Second-order bounds on the spatial extent of boroxine

Boroxine, B₃H₃O₃, is the planar ring O–BH–O–BH–O–BH, numbered 1 to 6 in that order. The ring atoms lie on a circle in the yz plane, with z pointing from its centre to O1 and numbers increasing from +z towards +y, and outside bonds are radial. Its bonds, and their symmetric copies, are O1–B2 = 1.37 and B–H = 1.19 Å. Ĥ is the Coulomb Hamiltonian of 6 π electrons (36 more are frozen) in 6 orbitals: π₁² π₂² π₃² of Hartree–Fock (RHF) in cc-pVDZ, and the 3 virtual π combinations closest to the STO-3G space. Its rounded integrals define a finite-basis problem, not the continuum one. Energies are in Eh, with totals counted from E(RHF) = −300.708 Eh. The Fock levels are π₁ −0.640, π₂ −0.544, π₃ −0.544, π₄ 0.231, π₅ 0.231 and π₆ 0.352. Percentages are uncertified weights of vectors in excitations i → a of the RHF determinant (only the largest are listed).

ψ is the lowest of 95 ¹A₁ states (in C₂v), and A is the spatial extent, Σr² over the 6 active electrons, about the centre of nuclear charge (in a₀²). Operators are projected on these states. Enclose ⟨A⟩ in ψ with a width quadratic in the error of the trial states φ: configuration interaction truncated by excitation rank. A sharp floor under the second level may be used. Bounds are rounded outwards. Widths are taken from the printed bounds; other table entries, intermediate steps and diagnostics use unrounded values.

As exceptions, shares of the width and ratios quoted in the text come from the printed numbers. The bound s on the sine of φ's angle to ψ is rounded up.

The one-electron matrix of A has the rounded eigenvalues 8.313, 8.731 (×2), 10.033, 10.305 (×2). Filling the unrounded ones from either end with 3 pairs gives A₋ = 51.54 ≤ A ≤ A₊ = 61.29. The second ¹A₁ level (42% π₃ → π₅), rounded down, is β = 0.461. A verified Cholesky factorization of Ĥ − β plus a rank-one term proves that only ψ lies below it (this step needs the whole matrix, and is not timed below). Let E and a be the means in φ, r = (Ĥ − E)φ, σ = ‖r‖ and f = (A − a)φ. By Temple and Eckart, the sine of φ's angle to ψ is at most s = σ/√(σ² + (β − E)²).

For x ⊥ φ, subtracting [Ĥ, |x⟩⟨φ| − |φ⟩⟨x|] from A leaves ⟨A⟩ unchanged since ψ is an eigenstate (the hypervirial theorem). In φ, the mean becomes a′ = a − 2⟨r, x⟩ and the spread ρ = ‖f − Kx‖, where K is Ĥ − E projected off φ. Splitting ψ along and across φ then puts ⟨A⟩ between a′ ∓ 2sρ + s²(A∓ − a′ ∓ 2σ‖x‖), and solving Kx ≈ f removes the term linear in s.

CISDT has E = −0.0164 and σ = 0.01829, so s = 0.01829/√(0.01829² + 0.4774²) ≈ 0.0383. It has a = 52.8283, ‖f‖ = 1.301 and ⟨r, f⟩ = 0.000105. On f, K has mean 0.55644 and root mean square 0.57279, so the best multiple is x = (0.55644/0.57279²) f = 1.70 f, with ρ = 1.301×√(1 − (0.55644/0.57279)²) ≈ 0.309. With x minimizing ρ among m vectors f, Kf, …:
m | ms | ρ | ‖x‖ | a′ | 2sρ | lower | upper
0 | – | 1.30 | 0 | 52.8283 | 0.0996 | 52.72 | 52.95
1 | 0.4 | 0.309 | 2.21 | 52.8280 | 0.0236 | 52.802 | 52.865
2 | 0.9 | 0.177 | 2.35 | 52.8312 | 0.0135 | 52.815 | 52.858
4 | 1 | 0.0342 | 2.46 | 52.8304 | 0.00262 | 52.825 | 52.846
8 | 2 | 0.000582 | 2.47 | 52.8305 | 4.46×10⁻⁵ | 52.828 | 52.844

At m = 8 the bounds are 52.8305 − 4.46×10⁻⁵ − 0.00147×(1.290 + 0.090) and 52.8305 + 4.46×10⁻⁵ + 0.00147×(8.460 + 0.090). The two terms in ρ are then 0.56% of the width, against 87% at m = 0. The last x is 33% π₂ → π₄, 33% π₃ → π₅ and 26% π₁ → π₆, and its largest contributions to a′ − a are 0.00043 (π₁² π₂ π₃ → π₄ π₅ π₆²), 0.00027 (π₁ π₂ π₃² → π₄ π₅² π₆) and 0.00027 (π₁ π₂² π₃ → π₄² π₅ π₆).

Diagonalization gives 52.830735, from which these errors are counted. Each row uses the first m within 15% of its best width, and the last column divides its width by 0.132, the distance from RHF's 52.699 to the uncertified true 52.831 (A₋ or A₊ marks a bound no better than that):
φ | dimension | σ | s | error of a | of the last a′ | width at m = 0 | m used | lower | upper | relative width
RHF | 1 | 0.145 | 0.300 | −0.13 | −0.026 | 2.5 | 4 | 52.5 | 53.7 | 9.1
CISD | 31 | 0.0279 | 0.0585 | −0.011 | −0.00095 | 0.34 | 8 | 52.824 | 52.860 | 0.27
CISDT | 64 | 0.0183 | 0.0383 | −0.0024 | −0.00028 | 0.23 | 8 | 52.828 | 52.844 | 0.12
CISDTQ | 89 | 0.00238 | 0.00499 | −7.3×10⁻⁵ | −3.6×10⁻⁶ | 0.027 | 8 | 52.83069 | 52.83095 | 0.0020
CISDTQ5 | 94 | 0.00106 | 0.00223 | −7.1×10⁻⁶ | −6.7×10⁻⁷ | 0.013 | 8 | 52.830727 | 52.830778 | 0.00039

From CISD to CISDTQ5, s falls 26-fold, the plain width 26-fold and the corrected one 710-fold. The RHF value, 52.6991317, is first excluded by CISD, and CISDTQ5 proves that correlation in this space raises ⟨A⟩ by 0.131595 to 0.131647 a₀². Of the uncertified shift, 0.132, changes of occupation (chiefly π₂ −0.011, π₃ −0.011, π₄ +0.008, π₅ +0.008 and π₆ +0.013) supply 0.035. The other 0.097 is off-diagonal, A_pq times the density matrix, with its largest terms from π₁–π₆ (2×0.607×0.0277 ≈ 0.034), π₂–π₄ (2×0.478×0.0330 ≈ 0.032) and π₃–π₅ (2×0.478×0.0330 ≈ 0.032).